Electrons at fillings 1/5, 3/8 and 2/3 of graphene's N = 1 Landau level, near a weaker dielectric

Spin-polarized electrons on the infinite plane are confined to graphene's N = 1 Landau level, with ν particles per flux quantum. Lengths are in magnetic lengths ℓ, and energies in e²/ℓ. A half-space with 0.25 times the host's permittivity begins at distance 0.3, which gives each unit charge an image 0.6. The pair potential is v(r) = 1/r + 0.6/√(r² + 0.36), with transform v̂(k) = 2π(1 + 0.6 exp(−0.6k))/k. The level's form factor is F = 1 − (1/4)x, with x = k². We bound ε, the least interaction energy per particle less the uniform mean field, in this projected model.

Bounds are rounded outwards: lower ones and their terms down, and upper ones (the trial states' energies) up. Gaps and percentages come from the printed numbers.

The guiding centres Rⱼ have a structure factor s = ⟨|Σⱼ exp(ik·Rⱼ)|²⟩/N ≥ 0, averaged over angles and without the mean density's peak. Write x = k² and [f] = ∫s f exp(−x/2) dx. A particle has on average aₘ = 2ν − 2(−1)ᵐ + [Lₘ] ≥ 0 partners of relative angular momentum m, with Laguerre's Lₘ(x). The statistics make aₘ = 0 for even m. Pairs of holes can't be negative in number either, so aₘ ≥ 8 − 4/ν for odd m. With U = (1 − (1/4)x)² v̂/(4π), ε = ε₀ + [U]/2, where ε₀ = −½∫U exp(−x/2) dx = −0.62117, rounded down. Since s ≥ 0, any W ≤ U has [W] ≤ [U]. A certificate is a W whose moment the constraints bound from below. Interval arithmetic proves each inequality for all x > 0.

Those are the pair constraints. For three-fermion operators O, ⟨O†O + OO†⟩ ≥ 0 gives matrix conditions on the same unknowns. T2 is for a pair with odd m and a hole with angular momentum j about it, up to some m + j. Its diagonal is aₘ/4 + [ψ] ≥ 1, where ψ = 2(i!/(i + l)!) xˡ Lᵢ⁽ˡ⁾(x)² exp(−x/2), i = min(m, j) and l = |m − j|. T1 is for three particles, up to some total angular momentum, and starts with 3a₁ + a₃ ≥ 16 − 16/(3ν).

ν = 1/5.
W = 0.372L₀ + 0.18L₁ + 0.077L₂ + 0.02L₃ = 0.649 − 0.394x + 0.137x²/2 − 0.02x³/6 ≤ U

x | 0.5 | 1 | 1.8 | 4 | 7.6 | 10 | 15
U | 0.7539 | 0.3739 | 0.1430 | 0 | 0.1638 | 0.3878 | 1.034
W | 0.4687 | 0.3202 | 0.1423 | −0.0443 | 0.1479 | 0.2257 | −1.099

So [W] = 0.498 − 1.298ν + 0.18a₁ + 0.02a₃, and ε ≥ −0.62117 + 0.11920 = −0.50197.

ν = 3/8.
W = 0.2772L₀ + 0.1202L₁ + 0.0517L₂ + 0.0097L₃ = 0.4588 − 0.2527x + 0.0808x²/2 − 0.0097x³/6 ≤ U

x | 0.5 | 1 | 2 | 2.7 | 4 | 8 | 15
U | 0.7539 | 0.3739 | 0.1111 | 0.0393 | 0 | 0.1962 | 1.034
W | 0.3423 | 0.2449 | 0.1021 | 0.0392 | −0.0091 | 0.1951 | 0.3021

So [W] ≥ 0.0711 + 0.0911a₁ + 0.0097(3a₁ + a₃ − 16/9), and ε ≥ −0.6212 + 0.0355 = −0.5857.

ν = 2/3. Use T2 for m = 1 and j = 2, with ψ = x(2 − x)² exp(−x/2). The optimum with pair constraints alone violates it, with a₁/4 + [ψ] = 0.925.
W = 0.29L₀ + 0.134725L₁ + 0.0449L₂ + 0.0044L₃ + 0.0257ψ = 0.474025 − 0.237725x + 0.0581x²/2 − 0.0044x³/6 + 0.0257ψ ≤ U

x | 0.5 | 1 | 2.4 | 4 | 6 | 12.9
U | 0.7539 | 0.3739 | 0.0639 | 0 | 0.0581 | 0.7371
W | 0.3849 | 0.2802 | 0.0636 | −0.0034 | 0.0579 | 0.7296

So [W] ≥ 0.05061 + 0.1154(a₁ − 2) + 0.0001(a₃ − 2) + 0.0257(a₁/4 + [ψ] − 1) + 0.0043(3a₁ + a₃ − 8), and ε ≥ −0.62117 + 0.02530 = −0.59587.

Upper bounds come from Hartree–Fock states. Uniform occupation gives νε₀, and each density wave adds its direct energy less its exchange.

State | ν = 1/5 | ν = 3/8 | ν = 2/3
uniform occupation | −0.1242 | −0.232 | −0.4141
stripes | −0.3933 (period 5.1) | −0.478 (period 4.3) | −0.5424 (period 4.4)
triangular Wigner crystal | −0.4572 | −0.516 | −0.5655 (of holes)
triangular crystal of 2-particle bubbles | −0.3238 | −0.474 | −0.5358 (of holes)
triangular crystal of 3-particle bubbles | – | −0.417 | −0.5002 (of holes)

Optimized lower bounds follow, first from the pair constraints up to a given m, and last with one group of them left out.

Constraints | ν = 1/5 | ν = 3/8 | ν = 2/3 | Time
s ≥ 0 alone | −0.6212 | −0.622 | −0.6212 | –
m ≤ 1 | −0.5774 | −0.613 | −0.6139 | 0.05 s
m ≤ 3 | −0.5000 | −0.592 | −0.5977 | 0.06 s
m ≤ 5 | −0.4866 | −0.589 | −0.5977 | 0.09 s
m ≤ 7 | −0.4845 | −0.589 | −0.5977 | 0.1 s
m ≤ 11 | −0.4844 | −0.587 | −0.5967 | 0.1 s
m ≤ 15 | −0.4841 | −0.587 | −0.5963 | 0.2 s
m ≤ 19 | −0.4838 | −0.587 | −0.5962 | 0.2 s
pairs and T1 to 15 | −0.4838 | −0.584 | −0.5962 | 0.2 s
pairs and T2 to 4 | −0.4838 | −0.587 | −0.5950 | 0.2 s
pairs and T2 to 10 | −0.4832 | −0.574 | −0.5898 | 0.4 s
pairs and T1 to 15 and T2 to 16 | −0.4811 | −0.572 | −0.5883 | 1.3 s
m ≤ 19 without the statistics' zeros | −0.4841 | −0.591 | −0.5974 | –
m ≤ 19 without aₘ ≥ 0 | −0.6130 | −0.615 | −0.5962 | –
m ≤ 19 without hole pairs | – | – | −0.6178 | –

With gaps relative to the best trial state's gain over uniform occupation:
At ν = 1/5, −0.4811 ≤ ε ≤ −0.4572 (7.2%); T1 and T2 close 10% of the gap that pairs leave.
At ν = 3/8, −0.572 ≤ ε ≤ −0.516 (20%); T1 and T2 close 21% of the gap that pairs leave.
At ν = 2/3, −0.5883 ≤ ε ≤ −0.5655 (15%); T1 and T2 close 26% of the gap that pairs leave.

The first amplitudes at the relaxations' optima are uncertified, and 0 means under 0.0005.

m | 1 | 3 | 5 | 7
pseudopotential Vₘ | 0.744 | 0.464 | 0.358 | 0.302
ν = 1/5: aₘ with pair constraints | 0 | 0 | 0 | 0.83
with T1 and T2 | 0 | 0 | 0.33 | 1.15
in the best trial state | 0.01 | 0.17 | 0.71 | 1.38
ν = 3/8: aₘ with pair constraints | 0 | 1.37 | 4.63 | 0.57
with T1 and T2 | 0 | 2.40 | 2.17 | 1.15
in the best trial state | 0.46 | 1.80 | 2.13 | 1.34
ν = 2/3: aₘ with pair constraints | 2.00 | 2.19 | 4.48 | 2.45
with T1 and T2 | 2.00 | 2.74 | 3.17 | 2.62
in the best trial state | 2.14 | 2.70 | 3.04 | 2.76